Classical spins with off-diagonal and pseudo-dipolar terms on the honeycomb lattice, with J₁, Γ₁ and P₂

The infinite honeycomb lattice consists of the integer points (x, y) with x − y not divisible by 3, with metric R² = x² + xy + y². Each site has a classical unit vector S in three dimensions, and each pair of class 1 has the energy J₁ S·S′ − Γ₁ n_αn_β(S_αS′_β + S_βS′_α) and each pair of class 2 has the energy P₂(n·S)(n·S′). For the separation (x, y) from S to S′, n is the shortest integer vector along (x + y, −x, −y), and α, β are the axes on which n is not zero.

class | R² | example | pairs per site
1 | 1 | (1,0) to (0,1) | 3/2
2 | 3 | (2,0) to (0,1) | 3

Bound the ground-state energy per site, E₀, for (J₁, Γ₁, P₂) = (3, −2, 1), (2, 3, −2), (−1, −1, 1) and (−5, −5, 1).

Lower bounds given as decimals are rounded down. Gaps come from the printed bounds.

The Luttinger–Tisza method relaxes |S| = 1 on every site to ⟨|S|²⟩ = 1 on average. The energy is then a quadratic form in Fourier modes, so E₀ ≥ min λ(k), where λ is the lowest eigenvalue of Λ = ½ Σ M e^(ik·r), summed over the separations r from one sublattice to another, with M the matrix of a bond S·MS′. Here k·r = ux + vy, and the sublattices are those of (0,1) and (1,0). The nonzero upper entries are
Λ(1x,1x) = Λ(2x,2x) = P₂(cos(2u−v) + 4cos(u+v) + cos(u−2v))
Λ(1x,1y) = Λ(2x,2y) = −P₂(2cos(2u−v) + 2cos(u+v) − cos(u−2v))
Λ(1x,1z) = Λ(2x,2z) = P₂(cos(2u−v) − 2cos(u+v) − 2cos(u−2v))
Λ(1x,2x) = Λ(1y,2y) = Λ(1z,2z) = (1/2)J₁(e^(i(u−v)) + e^(iv) + e^(−iu))
Λ(1x,2y) = Λ(1y,2x) = (1/2)Γ₁ e^(−iu)
Λ(1x,2z) = Λ(1z,2x) = (1/2)Γ₁ e^(iv)
Λ(1y,1y) = Λ(2y,2y) = P₂(4cos(2u−v) + cos(u+v) + cos(u−2v))
Λ(1y,1z) = Λ(2y,2z) = −P₂(2cos(2u−v) − cos(u+v) + 2cos(u−2v))
Λ(1y,2z) = Λ(1z,2y) = (1/2)Γ₁ e^(i(u−v))
Λ(1z,1z) = Λ(2z,2z) = P₂(cos(2u−v) + cos(u+v) + 4cos(u−2v))

Symmetric points of the zone, with some exact eigenvalues, are:
k₁ = (0°, 0°): (−3J₁ − 2Γ₁)/2, (3J₁ + 2Γ₁)/2, (Γ₁ + 18P₂ − 3J₁)/2 (×2), (3J₁ − Γ₁ + 18P₂)/2 (×2)
k₂ = (120°, 0°): (−2Γ₁ − 9P₂)/2, (2Γ₁ − 9P₂)/2, and four more
k₃ = (120°, 60°): (−J₁ − Γ₁ − 18P₂)/2, (J₁ + Γ₁ − 18P₂)/2, and four more

For (3, −2, 1), the largest singular value of M is 5 in class 1 and 6 in class 2, so term by term E₀ ≥ −(3/2)·5 − 3·6 = −51/2.
In floating point, λ = −5/2, −13/2, −19/2 at the symmetric points. The least found is −9.5667, at k = (55.3°, −55.3°). A grid of N steps along each reciprocal period misses at most B(2π/N)²/8, where B sums bounds on Λ's second derivatives in those phases. With B = 244/9, the grids N = 8, 64, 8192 (refined only where needed, in interval arithmetic) have the least λ = −19/2, −9.5607, −9.56667, and so prove E₀ ≥ −11.6, −9.594, −9.5667, in 0.5 s. The eigenvector there is linearly polarized.
Collinear spins with periods (1,1), (3,−3), pointing along [0,−1,1] at (1,0), (0,1); [0,1,−1] at (2,0), (0,2), have energies per site, coupling by coupling, of (−3/2, 1, −9) and E = −19/2. So −9.5667 ≤ E₀ ≤ −19/2. Relative to the size of the upper bound, the gaps were 168% (terms) and 0.70% (Luttinger–Tisza).

For (2, 3, −2), the largest singular value of M is 5 in class 1 and 12 in class 2, so term by term E₀ ≥ −(3/2)·5 − 3·12 = −87/2.
Here λ = −39/2, −0.2434, −7.7061 at the symmetric points. The least found is −39/2, at k₁. With B = 51, the grids N = 8, 64, 8192 each have the least λ = −39/2, and so prove E₀ ≥ −23.5, −19.562, −19.5001.
Collinear spins with periods (1,1), (−1,2), pointing along [0,1,−1] at (1,0); [0,−1,1] at (0,1), have energies (−3, 3/2, −18) and E = −39/2. So −19.5001 ≤ E₀ ≤ −39/2. The gaps were 123% (terms) and 0.00051% (Luttinger–Tisza, all from the grid and rounding).

For (−1, −1, 1), the largest singular value of M is 2 in class 1 and 6 in class 2, so term by term E₀ ≥ −(3/2)·2 − 3·6 = −21.
Here λ = −5/2, −11/2, −10 at the symmetric points. The least found is −10, at k₃. With B = 227/9, the grids N = 8, 64, 8192 each have the least λ = −10, and so prove E₀ ≥ −12.0, −10.031, −10.0001.
Collinear spins with periods (1,1), (3,−3), pointing along [0,−1,1] at (1,0), (2,0); [0,1,−1] at (0,1), (0,2), have energies (−1/2, −1/2, −9) and E = −10. So −10.0001 ≤ E₀ ≤ −10. The gaps were 110% (terms) and 0.0010% (Luttinger–Tisza, all from the grid and rounding).

For (−5, −5, 1), the largest singular value of M is 10 in class 1 and 6 in class 2, so term by term E₀ ≥ −(3/2)·10 − 3·6 = −33.
Here λ = −25/2, −19/2, −14 at the symmetric points. The least found is −14, at k₃. With B = 271/9, the grids N = 8, 64, 8192 each have the least λ = −14, and so prove E₀ ≥ −16.4, −14.037, −14.0001, in 0.1 s.
Collinear spins with periods (1,1), (3,−3), pointing along [0,1,−1] at (1,0), (2,0); [0,−1,1] at (0,1), (0,2), have energies (−5/2, −5/2, −9) and E = −14. So −14.0001 ≤ E₀ ≤ −14. The gaps were 136% (terms) and 0.00071% (Luttinger–Tisza, all from the grid and rounding).